Concavity in a coupling for the spin-1/2 XXZ model on a graph of six sites and eight bonds

The bonds ⟨ij⟩ are 1–2, 2–3, 2–4, 2–5, 2–6, 3–6, 4–6, 5–6. H = Σ J [Δ SᵢᶻSⱼᶻ − SᵢˣSⱼˣ − SᵢʸSⱼʸ], in the sector whose total Sᶻ is N below its maximum. Bound the lowest eigenvalue E(Δ) over the whole range given, and at its midpoint the ground-state mean O of dH/dΔ, which is Σ J SᵢᶻSⱼᶻ.
  (a) N = 3; J = 4; 3 ≤ Δ ≤ 5
  (b) N = 3; J = 4; −3/2 ≤ Δ ≤ 1/2
  (c) N = 3; J = 4; 2 ≤ Δ ≤ 6
  (d) N = 3; J = 8 on 2–6, 4 on 2–3, 2–4, 2–5 and 16 elsewhere; 1 ≤ Δ ≤ 3

Bounds are rounded outwards (lower ones down, upper ones up). Percentages come from the rounded numbers as printed.

(a) No off-diagonal element is positive, so by Perron–Frobenius some ground state is nonnegative and has every symmetry. Up to the site permutations (3 4 5) and (3 4), and flipping all spins, the amplitudes (with their weights) are ψ₁ on ↓↓↓↑↑↑ (6), ψ₂ on ↓↓↑↑↑↓ (2), ψ₃ on ↓↑↓↓↑↑ (6), ψ₄ on ↓↑↓↑↑↓ (6). The weight w counts the configurations that share an amplitude. H is symmetric for the squared norm Σ wψ², and ⟨H⟩ = Σ wψ(Hψ)/Σ wψ². On the amplitudes, H acts as
  (Hψ)₁ = −2ψ₂ − 4ψ₃ − 2ψ₄
  (Hψ)₂ = −6ψ₁ − 4Δψ₂ − 6ψ₄
  (Hψ)₃ = −4ψ₁ − 2Δψ₃ − 6ψ₄
  (Hψ)₄ = −2ψ₁ − 2ψ₂ − 6ψ₃ − 2Δψ₄

For any positive ψ, the lowest level is a weighted average of the entry-by-entry ratios Hψ/ψ, as the overlap of ψ with that nonnegative ground state shows. So the least ratio is a lower bound (Barta). Barta's bound at the two ends:
  at Δ = 3, ψ = (16, 59, 22, 27) gives Hψ = (−260, −966, −358, −444) and E ≥ −148/9 ≥ −16.45
  at Δ = 5, ψ = (8, 55, 10, 15) gives Hψ = (−180, −1238, −222, −336) and E ≥ −1238/55 ≥ −22.51
A minimum of linear functions is concave, so in between E lies above the chord through these bounds: E ≥ −7.36 − 3.03Δ.

The trial state (3, 15, 4, 5) gives
  E ≤ [−1008 − 1440 − 1008 − 1800 + (−1800 − 192 − 300)Δ]/(54 + 450 + 96 + 150) = (−5256 − 2292Δ)/750,
so −19.480 ≤ E(4) ≤ −19.23. The midpoint's ground state is a trial state at both ends, so E(midpoint ± s) ≤ E(midpoint) ± sO. Thus (−22.51 + 19.23) ≤ O ≤ (−19.23 + 16.45), or −3.280 ≤ O ≤ −2.780. Numerically (uncertified) E(4) ≈ −19.244 and O ≈ −3.065, so the range is 16% of |O|.

(b) Now
  (Hψ)₁ = −2ψ₂ − 4ψ₃ − 2ψ₄
  (Hψ)₂ = −6ψ₁ − 4Δψ₂ − 6ψ₄
  (Hψ)₃ = −4ψ₁ − 2Δψ₃ − 6ψ₄
  (Hψ)₄ = −2ψ₁ − 2ψ₂ − 6ψ₃ − 2Δψ₄

Barta's bound at the two ends:
  at Δ = −3/2, ψ = (53, 46, 49, 48) gives Hψ = (−384, −330, −353, −348) and E ≥ −29/4 = −7.25
  at Δ = 1/2, ψ = (27, 43, 33, 35) gives Hψ = (−288, −458, −351, −373) and E ≥ −32/3 ≥ −10.67
The chord gives E ≥ −9.815 − 1.71Δ.

The trial state (13, 15, 14, 14) gives
  E ≤ [−8892 − 4860 − 11424 − 11760 + (−1800 − 2352 − 2352)Δ]/(1014 + 450 + 1176 + 1176) = (−36936 − 6504Δ)/3816,
so −8.960 ≤ E(−1/2) ≤ −8.82. The ends then give (−10.67 + 8.82) ≤ O ≤ (−8.82 + 7.25), or −1.850 ≤ O ≤ −1.570. Numerically E(−1/2) ≈ −8.828 and O ≈ −1.712, so the range is 16% of |O|.

(c) Now
  (Hψ)₁ = −2ψ₂ − 4ψ₃ − 2ψ₄
  (Hψ)₂ = −6ψ₁ − 4Δψ₂ − 6ψ₄
  (Hψ)₃ = −4ψ₁ − 2Δψ₃ − 6ψ₄
  (Hψ)₄ = −2ψ₁ − 2ψ₂ − 6ψ₃ − 2Δψ₄

Barta's bound at the two ends:
  at Δ = 2, ψ = (20, 52, 27, 31) gives Hψ = (−274, −722, −374, −430) and E ≥ −361/26 ≥ −13.89
  at Δ = 6, ψ = (7, 60, 8, 13) gives Hψ = (−178, −1560, −202, −338) and E ≥ −26
The chord gives E ≥ −7.835 − 3.0275Δ.

The trial state (3, 15, 4, 5) gives
  E ≤ [−1008 − 1440 − 1008 − 1800 + (−1800 − 192 − 300)Δ]/(54 + 450 + 96 + 150) = (−5256 − 2292Δ)/750,
so −19.945 ≤ E(4) ≤ −19.23. The ends then give (−26 + 19.23)/2 ≤ O ≤ (−19.23 + 13.89)/2, or −3.385 ≤ O ≤ −2.670. Numerically E(4) ≈ −19.244 and O ≈ −3.065, so the range is 23% of |O|.

(d) Now
  (Hψ)₁ = 5Δψ₁ − 8ψ₂ − 4ψ₃ − 4ψ₄
  (Hψ)₂ = −24ψ₁ − 9Δψ₂ − 6ψ₄
  (Hψ)₃ = −4ψ₁ − 7Δψ₃ − 24ψ₄
  (Hψ)₄ = −4ψ₁ − 2ψ₂ − 24ψ₃ − 9Δψ₄

Barta's bound at the two ends:
  at Δ = 1, ψ = (15, 26, 45, 48) gives Hψ = (−505, −882, −1527, −1624) and E ≥ −509/15 ≥ −33.94
  at Δ = 3, ψ = (8, 21, 40, 46) gives Hψ = (−392, −1035, −1976, −2276) and E ≥ −1138/23 ≥ −49.48
The chord gives E ≥ −26.17 − 7.77Δ.

The trial state (2, 4, 8, 9) gives
  E ≤ [−1200 − 816 − 10752 − 11232 + (120 − 288 − 2688 − 4374)Δ]/(24 + 32 + 384 + 486) = (−24000 − 7230Δ)/926,
so −41.710 ≤ E(2) ≤ −41.53. The ends then give (−49.48 + 41.53) ≤ O ≤ (−41.53 + 33.94), or −7.950 ≤ O ≤ −7.590. Numerically E(2) ≈ −41.542 and O ≈ −7.803, so the range is 4.6% of |O|.